Zero-range trimers of three nucleons of total spin and isospin 1/2

Three nucleons of total spin and isospin 1/2 are at rest in the continuum, with orbital angular momentum L = 0. Units are MeV and fm, with ħ²/2m = 20.74. The spin-singlet and spin-triplet pairs have zero-range s-wave forces, which act only while the third particle's wave number q is below Λ = 1.2. The scattering length is a₁ = −5, −10, −23.7, ∞, 20 or 6 for the first, with a₂ = ∞. Enclose the trimers' energies E = −B.

Bounds and ranges are rounded outwards (lower ends down, upper ends up), with λ and each entry of Schur's maximum rounded up. Percentage excesses and successive ratios come from the printed bounds.

Counting levels. Below the dimer threshold, the number of levels under −B equals the number of eigenvalues above 1 of the Skorniakov–Ter-Martirosian kernel K(q, q′) on 0 < q < Λ (Birman–Schwinger). With k = ħ²/2m, a pair ij and its spectator l have kinetic energy κp² + νq², where κ = kᵢ + kⱼ and ν = kₗ + kᵢkⱼ/κ, and d(q) is the pair's inverse scattering amplitude. Passing a particle k from a pair κ to a pair κ′ contributes w/(π sin φ) times the Legendre function Q₀(z) = artanh(1/z), where sin φ = k/√(κκ′) and w counts the spin-weighted exchanges:
spin-singlet has κ = 41.48 and ν = 31.11, so d₁(q) = √(0.75q² + 0.02411B) − 1/a₁;
spin-triplet has κ = 41.48 and ν = 31.11, so d₂(q) = √(0.75q² + 0.02411B) − 1/a₂;
w = 1/2 and sin φ ≈ 0.5000 give K₁₁ ≈ 0.3183 Q₀[(41.48q² + 41.48q′² + B)/(41.48qq′)]/√(d₁(q) d₁(q′));
w = 3/2 and sin φ ≈ 0.5000 give K₁₂ ≈ 0.9549 Q₀[(41.48q² + 41.48q′² + B)/(41.48qq′)]/√(d₁(q) d₂(q′));
w = 1/2 and sin φ ≈ 0.5000 give K₂₂ ≈ 0.3183 Q₀[(41.48q² + 41.48q′² + B)/(41.48qq′)]/√(d₂(q) d₂(q′)).
K is symmetric. These decimals are rounded, and everything is calculated from the unrounded κ, ν and sin φ.

Scale invariance. At B = 1/a = 0 and without the cut-off, each block multiplies q^(is − 1/2) by 2w sinh(φs)/[s sin 2φ cosh(πs/2)]. At s = 0 these form the matrix [0.6046, 1.8138; 1.8138, 0.6046], whose top eigenvalue is at most λ = 2.419. It falls to 1 at s₀ ∈ [1.00623, 1.00624], so when every a is infinite there is an Efimov tower, with energy ratios tending to exp(2π/s₀) ≈ 515. Since Q₀ is positive and falls as B grows, Schur's test rules out levels below −B if d(q) ≥ λq√(ν/κ) for all q < Λ. Take a₁ = −23.7. The worst q is Λ, so B ≤ max of κ(λΛ√(ν/κ) + 1/a)² − νΛ², that is of 209 and 218.

Sharper tests. A trace of K² or K⁴ below 1 also excludes levels. For two-sided bounds, K is interpolated at n Gauss points on each of about 5 panels (more at shallower depths). Analyticity bounds the error in the Hilbert–Schmidt norm by a δ ∝ 3⁻ⁿ, and no eigenvalue moves by more. For the lowest level:
test | B ≥ | B ≤ | its excess over the best lower bound | time
Schur's test | – | 218 | 14031% | <0.01 s
tr K² < 1 | – | 2.70 | 75% | 0.08 s
tr K⁴ < 1 | – | 1.67 | 8.2% | 0.07 s
n = 7, δ ≈ 0.096 | 0.79 | 2.8 | 81% | 0.09 s
n = 10, δ ≈ 0.0036 | 1.50 | 1.58 | 2.4% | 0.1 s
n = 14, δ ≈ 4.4×10⁻⁵ | 1.5422 | 1.5432 | 0.031% | 0.1 s
n = 19, δ ≈ 1.8×10⁻⁷ | 1.542728 | 1.542737 | 0.00058% | 0.1 s
At that level K's largest eigenvalues in size are about 1.000, −0.500, 0.211, −0.105 and 0.044; all but the 1 are slack in the traces. The leading eigenvector is 49% spin-singlet and 51% spin-triplet. As the depth below threshold shrinks, the three highest eigenvalues rise (uncertified; the trace runs over all, unrounded):
depth | first | second | third | tr K²
200 | 0.0484 | 0.00022 | 1.2×10⁻⁶ | 0.002926
20 | 0.3915 | 0.0238 | 0.00161 | 0.1923
2 | 0.9460 | 0.1841 | 0.0356 | 1.162
0.2 | 1.325 | 0.4400 | 0.1373 | 2.461
0.02 | 1.511 | 0.6613 | 0.2703 | 3.496
0.0002 | 1.601 | 0.8644 | 0.4701 | 4.456
2×10⁻⁶ | 1.607 | 0.9005 | 0.5551 | 4.759

The spectrum, with n = 19 (14 for the last column) and up to five levels. Depths are measured from the threshold.
a₁ | threshold B | depths of the levels | any other is shallower than
−5 | 0 | [0.6351, 0.6352] | 4×10⁻⁸
−10 | 0 | [1.144, 1.145] | 4×10⁻⁸
−23.7 | 0 | [1.542, 1.543] | 4×10⁻⁸
∞ | 0 | [1.8911, 1.8912]; [0.0035965, 0.0035967]; [6.9827×10⁻⁶, 6.9831×10⁻⁶] | 4×10⁻⁸
20 | 0.1037 | [2.271, 2.272] | 1×10⁻⁵
6 | 1.152 | [2.709, 2.710] | 0.0001
At a = ∞ successive ratios lie in [525.7, 525.9] and [515.0, 515.1], against the limit of about 515.